# Bounds from the two-particle reduced Hamiltonian: 5 electrons in 6 orbitals of NaS at 4.50 Å

NaS, with its nuclei 4.50 Å apart along z. We keep 5 electrons in 6 localized ROHF/cc-pVDZ orbitals of the doublet, and freeze the other 22. Filled in the mean field: 1 = px(S), 2 = σ(Na–S). Half filled: 3 = py(S). Empty: 4 = σ*(Na–S), 5 = sp(Na), 6 = py(Na).

H = Σ h_pq E_pq + ½ Σ (pq|rs) (E_pq E_rs − δ_qr E_ps), where E_pq = a†_p↑ a_q↑ + a†_p↓ a_q↓. It is defined by these rounded integrals, in units of 10 millihartree, with h_pq = h_qp and (pq|rs) = (qp|rs) = (rs|pq). Any others are zero.
h11 = −178, h22 = −173, h33 = −180, h44 = −90, h55 = −51, h66 = −54, h24 = 34, h25 = 5, h36 = 5, h45 = 1
(11|11) = 45, (11|22) = 37, (11|33) = 40, (11|44) = 18, (11|55) = 9, (11|66) = 10, (22|22) = 41, (22|33) = 37, (22|44) = 21, (22|55) = 11, (22|66) = 12, (33|33) = 46, (33|44) = 18, (33|55) = 9, (33|66) = 11, (44|44) = 21, (44|55) = 15, (44|66) = 16, (55|55) = 21, (55|66) = 16, (66|66) = 17
(12|12) = 3, (13|13) = 3, (23|23) = 3, (24|24) = 5, (45|45) = 1, (46|46) = 3, (56|56) = 2
(11|24) = −9, (11|25) = −1, (11|36) = −2, (11|45) = −1, (22|24) = −9, (22|25) = −1, (22|36) = −1, (22|45) = −1, (33|24) = −9, (33|25) = −1, (33|36) = −2, (33|45) = −1, (44|24) = 1, (44|25) = −1, (55|24) = 2, (55|25) = 1, (55|45) = 2, (66|24) = 2, (66|45) = 1
(12|14) = −1, (23|34) = −1, (24|36) = 1, (26|46) = 1, (46|56) = 1

Proved bounds are rounded outwards, and the gaps between them come from the printed numbers. Means, estimates and other approximate numbers below are rounded one at a time, so a list of them can miss its exact total in the last digit, and one that shows as zero may just be small. The bounds and gains that are used to compare choices come from unrounded coefficients, so a proof with rounded ones can differ from them. Choices that are combined are tuned again together, so their gains do not simply add.

The aim is to bound the lowest energy E of 5 electrons from below, with a proof that diagonalizes only a two-particle matrix.

## A trial state

H is small enough to diagonalize numerically, so we use the ground state and its energy to choose a short trial state, allowing up to nine configurations and 36 determinants in all. For an upper bound, mix these configurations, where |↑↑2↓00⟩ means a†_1↑ a†_2↑ a†_3↑ a†_3↓ a†_4↓ acting on the vacuum, and so on:
φ1 = |↑22000⟩
φ2 = |↑02200⟩
φ3 = |↑↑2↓00⟩ − |↓↑2↑00⟩
φ4 = |↑↑20↓0⟩ − 2|↑↓20↑0⟩ + |↓↑20↑0⟩
φ5 = |↑2↑00↓⟩ − |↑2↓00↑⟩
φ6 = |↑↑↑↓0↓⟩ − |↑↑↓↓0↑⟩ − |↑↓↑↑0↓⟩ + |↑↓↓↑0↑⟩
The determinant |↑22000⟩ has the energy −178 − 2·173 − 2·180 + 41 + 46 + 2·37 + 2·40 + 4·37 − 3 − 3 − 2·3 = −507. By the Slater–Condon rules, the lower triangle of ⟨φi|H + 507|φj⟩ is
φ1: 0
φ2: 5, 41
φ3: −2, 11, 16
φ4: 3, 0, 0, 93
φ5: −2, 0, 2, 0, 31
φ6: −4, −4, 0, 0, −38, 204
Take ψ = 50 φ1 − 8 φ2 + 9 φ3 − φ4 + 4 φ5 + 2 φ6. Then ⟨ψ|H + 507|ψ⟩ = −4295 and ⟨ψ|ψ⟩ = 2780, so E ≤ −507 − 4295/2780 ≤ −508.54.

## Putting every pair in the lowest pair state

Each of N particles belongs to N − 1 pairs, so H is the sum over all pairs of M/(N − 1), where M = h(1) + h(2) + (N − 1) v(1, 2) is Coleman's reduced Hamiltonian for two particles, and v is the repulsion. If M's lowest eigenvalue is m, then M − m is a sum of projectors on pair states, each of which contributes the square of an operator that removes a pair. There are N(N − 1)/2 pairs, so E ≥ N m/2.

Write s12 for the singlet pair state of orbitals 1 and 2, t12 for their triplets, and so on. The diagonal of M is 2 h_pp + (N − 1)(pp|pp) for s_pp, and h_pp + h_qq + (N − 1)((pp|qq) ± (pq|pq)) for s_pq and t_pq. All eigenvalues below include the off-diagonal elements too, and were bounded in exact arithmetic.

With N = 5 electrons, the diagonal is
s11 −176, s12 −191, s13 −186, s14 −196, s15 −193, s16 −192, s22 −182, s23 −193, s24 −159, s25 −180, s26 −179, s33 −176, s34 −198, s35 −195, s36 −190, s44 −96, s45 −77, s46 −68, s55 −18, s56 −33, s66 −40
t12 −215, t13 −210, t14 −196, t15 −193, t16 −192, t23 −217, t24 −199, t25 −180, t26 −179, t34 −198, t35 −195, t36 −190, t45 −85, t46 −92, t56 −49
Its lowest singlet and triplet eigenvalues are at least −203.17 and −217.39, so E ≥ −2.5·217.39 = −543.475.

The same can be done with the 7 holes. The completely filled state has the energy −181. Holes repel each other as electrons do, and their one-particle matrix is minus the Fock matrix of that state, h′_pq = −h_pq − Σ_r (2 (pq|rr) − (pr|rq)):
h′11 = −89, h′22 = −93, h′33 = −90, h′44 = −98, h′55 = −87, h′66 = −88, h′24 = 1, h′25 = 1, h′36 = 3, h′45 = 2

With N = 7 holes, the diagonal is
s11 92, s12 58, s13 79, s14 −79, s15 −122, s16 −117, s22 60, s23 57, s24 −35, s25 −114, s26 −109, s33 96, s34 −80, s35 −123, s36 −112, s44 −70, s45 −89, s46 −72, s55 −48, s56 −67, s66 −74
t12 22, t13 43, t14 −79, t15 −122, t16 −117, t23 21, t24 −95, t25 −114, t26 −109, t34 −80, t35 −123, t36 −112, t45 −101, t46 −108, t56 −91
Its lowest singlet and triplet eigenvalues are at least −124.62 and −124.59, so E ≥ −181 − 3.5·124.62 = −617.17.

Electrons do better, so go on with electrons. The bound is still about 34.9 below the upper bound.

## Limits on how the pairs can be distributed

From now on let s12 and t12 also stand for the mean numbers of electron pairs in those states, and n1 for the mean number of electrons in orbital 1. Counting pairs gives 4 n1 = 2 s11 + Σ_q (s1q + t1q), over q ≠ 1. The bound lets all 10 pairs sit in one state, which fermions can't do. None of these quantities can be negative:
- 4 − Σ s, summed over all singlet states, which is half the excess of the total spin squared over its least value.
- 1 − n_p + s_pp, 2 − n_p − n_q + 2 s_pq and 6 − 3 n_p − 3 n_q + 2 t_pq, from squaring the operators that add a pair of electrons (the Q condition).
- n_p − 2 s_pp, n_p + s_pq − t_pq and 3 n_p − 3 s_pq − t_pq, from squaring the operators that flip a spin in p, or move a particle from p to q without or with a spin matrix (the G condition).
Subtracting any positive multiples of them from H only lowers it, and changes only the diagonal of M and a constant. Subtracting x s_pq or x t_pq lowers that element by 4x, and subtracting x n_p lowers each element by x for each of its particles in p.

Optimizing all 103 quantities together shows that they could raise the bound to about −518.16 (computed, not proved), and we look for a short proof that comes close to that. We add a few quantities at a time, and stop when the rest would close little of the gap to the upper bound.

## Round 1

The bound so far would be reached by about these numbers of pairs, after sharing out any under 0.1 among the rest:
t23 = 9.89, t34 = 0.11
They imply n ≈ (0.00, 2.47, 2.50, 0.03, 0.00, 0.00), against (1.00, 1.89, 1.98, 0.11, 0.00, 0.02) in ψ. That puts more than two electrons in orbitals 2 and 3. By itself a quantity can help only if it is negative for these numbers, and it can be used most heavily if it is nearly zero in ψ. Each table has a selection of the quantities not yet subtracted. Of those that are clearly negative, it has up to seven that are most negative compared with their effect on M, and any with Σ s. Of those that are clearly positive, it has the one that is smallest in ψ. The last column is what each quantity would add alone, with the best multiples (computed, not proved).

| quantity | for these numbers | in ψ | gain |
| --- | --- | --- | --- |
| 4 − Σ s | 4.00 | 0.00 | 0.0 |
| 1 − n2 + s22 | −1.47 | 0.02 | 10.2 |
| 1 − n3 + s33 | −1.50 | 0.00 | 3.2 |
| 2 − n2 − n3 + 2 s23 | −2.97 | 0.00 | 6.5 |
| n2 + s23 − t23 | −7.42 | 0.01 | 3.9 |
| 3 n2 − 3 s23 − t23 | −2.47 | 0.04 | 1.3 |
| n3 + s23 − t23 | −7.39 | 0.11 | 5.3 |
| 3 n3 − 3 s23 − t23 | −2.39 | 0.33 | 4.0 |

Optimizing these together, and leaving out those that add little, leads us to subtract
7.7(1 − n2 + s22) + 2.8(1 − n3 + s33) + 3.2(2 − n2 − n3 + 2 s23)

This leaves the constant 16.9 to pay, and the diagonal of M becomes
s11 −176, s12 −180.1, s13 −180, s14 −196, s15 −193, s16 −192, s22 −191, s23 −201.7, s24 −148.1, s25 −169.1, s26 −168.1, s33 −175.2, s34 −192, s35 −189, s36 −184, s44 −96, s45 −77, s46 −68, s55 −18, s56 −33, s66 −40
t12 −204.1, t13 −204, t14 −196, t15 −193, t16 −192, t23 −200.1, t24 −188.1, t25 −169.1, t26 −168.1, t34 −192, t35 −189, t36 −184, t45 −85, t46 −92, t56 −49
Its lowest singlet and triplet eigenvalues are at least −204.87 and −204.82, so E ≥ −2.5·204.87 − 16.9 = −529.075.

## Round 2

The bound so far would be reached by about these numbers of pairs, after sharing out any under 0.1 among the rest:
s22 = 0.48, s23 = 0.25, t12 = 4.75, t13 = 3.83, t14 = 0.37, t15 = 0.11, t16 = 0.21
They imply n ≈ (2.32, 1.49, 1.02, 0.09, 0.03, 0.05).

| quantity | for these numbers | in ψ | gain |
| --- | --- | --- | --- |
| 4 − Σ s | 3.27 | 0.00 | 0.0 |
| 1 − n1 + s11 | −1.32 | 0.00 | 2.5 |
| 2 − n1 − n2 + 2 s12 | −1.81 | 0.06 | 4.2 |
| n1 + s12 − t12 | −2.43 | 0.06 | 4.3 |
| n2 + s12 − t12 | −3.26 | 0.95 | 3.8 |
| n1 + s13 − t13 | −1.51 | 0.01 | 1.1 |
| n3 + s13 − t13 | −2.81 | 0.99 | 2.0 |
| 6 − 3 n2 − 3 n3 + 2 t23 | −1.53 | 0.01 | 0.8 |

Optimizing these together with the ones subtracted earlier, and leaving out those that add little, leads us to subtract, in all,
1.9(1 − n1 + s11) + 3.7(1 − n2 + s22) + 7(1 − n3 + s33) + 2.2(n1 + s12 − t12) + 2.7(2 − n2 − n3 + 2 s23)

This leaves the constant 18 to pay, and the diagonal of M becomes
s11 −184.2, s12 −193.7, s13 −176.6, s14 −196.3, s15 −193.3, s16 −192.3, s22 −184, s23 −198.5, s24 −152.6, s25 −173.6, s26 −172.6, s33 −184.6, s34 −188.3, s35 −185.3, s36 −180.3, s44 −96, s45 −77, s46 −68, s55 −18, s56 −33, s66 −40
t12 −200.1, t13 −200.6, t14 −196.3, t15 −193.3, t16 −192.3, t23 −200.9, t24 −192.6, t25 −173.6, t26 −172.6, t34 −188.3, t35 −185.3, t36 −180.3, t45 −85, t46 −92, t56 −49
Its lowest singlet and triplet eigenvalues are at least −201.57 and −201.58, so E ≥ −2.5·201.58 − 18 = −521.95.

## Round 3

The bound so far would be reached by about these numbers of pairs, after sharing out any under 0.1 among the rest:
s12 = 0.55, s14 = 1.02, s22 = 1.12, s23 = 0.65, s24 = 0.21, s33 = 0.17, s34 = 0.15, s44 = 0.19, t12 = 1.68, t13 = 0.25, t14 = 0.54, t15 = 0.18, t23 = 3.29
They imply n ≈ (1.06, 2.16, 1.17, 0.58, 0.05, 0.00).

| quantity | for these numbers | in ψ | gain |
| --- | --- | --- | --- |
| 4 − Σ s | −0.06 | 0.00 | 0.0 |
| 3 n4 − 3 s14 − t14 | −1.88 | 0.08 | 0.4 |
| n2 + s23 − t23 | −0.49 | 0.01 | 0.2 |
| n3 + s23 − t23 | −1.47 | 0.11 | 1.0 |
| 3 n3 − 3 s23 − t23 | −1.73 | 0.33 | 0.6 |
| 6 − 3 n2 − 3 n4 + 2 t24 | −2.19 | 0.09 | 0.7 |
| 6 − 3 n2 − 3 n5 + 2 t25 | −0.60 | 0.33 | 0.2 |
| 6 − 3 n2 − 3 n6 + 2 t26 | −0.47 | 0.33 | 0.1 |
| n5 + s35 − t35 | 0.05 | 0.00 | 0.0 |

Optimizing these together with the ones subtracted earlier, and leaving out those that add little, leads us to subtract, in all,
5.2(1 − n1 + s11) + 0.1(1 − n2 + s22) + 5.9(1 − n3 + s33) + 2.6(n1 + s12 − t12) + 1.4(n2 + s23 − t23) + 1.2(n3 + s23 − t23) + 0.1(6 − 3 n2 − 3 n4 + 2 t24)

This leaves the constant 11.8 to pay, and the diagonal of M becomes
s11 −191.6, s12 −199.8, s13 −178.7, s14 −193.1, s15 −190.4, s16 −189.4, s22 −184.4, s23 −199.7, s24 −159.7, s25 −181, s26 −180, s33 −190.2, s34 −193, s35 −190.3, s36 −185.3, s44 −95.4, s45 −76.7, s46 −67.7, s55 −18, s56 −33, s66 −40
t12 −203, t13 −202.7, t14 −193.1, t15 −190.4, t16 −189.4, t23 −202.9, t24 −200.5, t25 −181, t26 −180, t34 −193, t35 −190.3, t36 −185.3, t45 −84.7, t46 −91.7, t56 −49
Its lowest singlet and triplet eigenvalues are at least −203.63 and −203.62, so E ≥ −2.5·203.63 − 11.8 = −520.875.

## Round 4

This round allows every quantity subtracted earlier, including any since left out. With those, the best bound would be reached by about these numbers of pairs, after sharing out any under 0.1 among the rest:
s11 = 0.21, s12 = 0.45, s14 = 0.21, s22 = 0.74, s23 = 0.74, s24 = 0.15, s33 = 0.74, s34 = 0.25, s44 = 0.13, t12 = 1.68, t13 = 1.87, t14 = 0.12, t16 = 0.11, t23 = 2.49, t34 = 0.11
They imply n ≈ (1.22, 1.75, 1.74, 0.28, 0.00, 0.03).

| quantity | for these numbers | in ψ | gain |
| --- | --- | --- | --- |
| 4 − Σ s | 0.38 | 0.00 | 0.0 |
| 2 − n1 − n2 + 2 s12 | −0.06 | 0.06 | 0.0 |
| 2 − n1 − n3 + 2 s13 | −0.95 | 0.01 | 2.3 |
| n1 + s13 − t13 | −0.66 | 0.01 | 0.6 |
| n3 + s13 − t13 | −0.14 | 0.99 | 0.0 |
| n6 + s16 − t16 | −0.08 | 0.01 | 0.1 |

Optimizing these together with the ones subtracted earlier, and leaving out those that add little, leads us to subtract, in all,
3.6(1 − n1 + s11) + 0.3(1 − n2 + s22) + 5.8(1 − n3 + s33) + 2.5(n1 + s12 − t12) + 3(2 − n1 − n3 + 2 s13) + 2.5(n3 + s23 − t23) + 0.3(6 − 3 n2 − 3 n4 + 2 t24)

This leaves the constant 17.5 to pay, and the diagonal of M becomes
s11 −182.2, s12 −195.7, s13 −199.6, s14 −191, s15 −188.9, s16 −187.9, s22 −180.8, s23 −195.5, s24 −156.9, s25 −178.8, s26 −177.8, s33 −186.6, s34 −190.8, s35 −188.7, s36 −183.7, s44 −94.2, s45 −76.1, s46 −67.1, s55 −18, s56 −33, s66 −40
t12 −199.7, t13 −199.6, t14 −191, t15 −188.9, t16 −187.9, t23 −199.5, t24 −199.3, t25 −178.8, t26 −177.8, t34 −190.8, t35 −188.7, t36 −183.7, t45 −84.1, t46 −91.1, t56 −49
Its lowest singlet and triplet eigenvalues are at least −200.33 and −200.4, so E ≥ −2.5·200.4 − 17.5 = −518.5.

## Where the slack is

As we saw, all the quantities together give about −518.16. They only change the diagonal of M. The full D, Q and G conditions, whose squares also mix different orbitals, would give about −508.78 with the same limit on the spin (both computed, not proved).

The lower bound is at most 9.96 below the upper bound. Evaluating each nonnegative part in ψ shows where that slack lies.

| part | slack |
| --- | --- |
| 3.6(1 − n1 + s11) | 0.00 |
| 0.3(1 − n2 + s22) | 0.01 |
| 5.8(1 − n3 + s33) | 0.00 |
| 2.5(n1 + s12 − t12) | 0.15 |
| 3(2 − n1 − n3 + 2 s13) | 0.03 |
| 2.5(n3 + s23 − t23) | 0.27 |
| 0.3(6 − 3 n2 − 3 n4 + 2 t24) | 0.03 |
| the pairs above the lowest eigenvalue of M | 9.48 |
| rounding of the total and of the rows above | −0.01 |

## Result

So −518.50 ≤ E ≤ −508.54 is proved for this Hamiltonian. The window is 9.96 wide (about 100 millihartree). Diagonalizing in floating point gives E ≈ −508.65, which isn't part of the proof.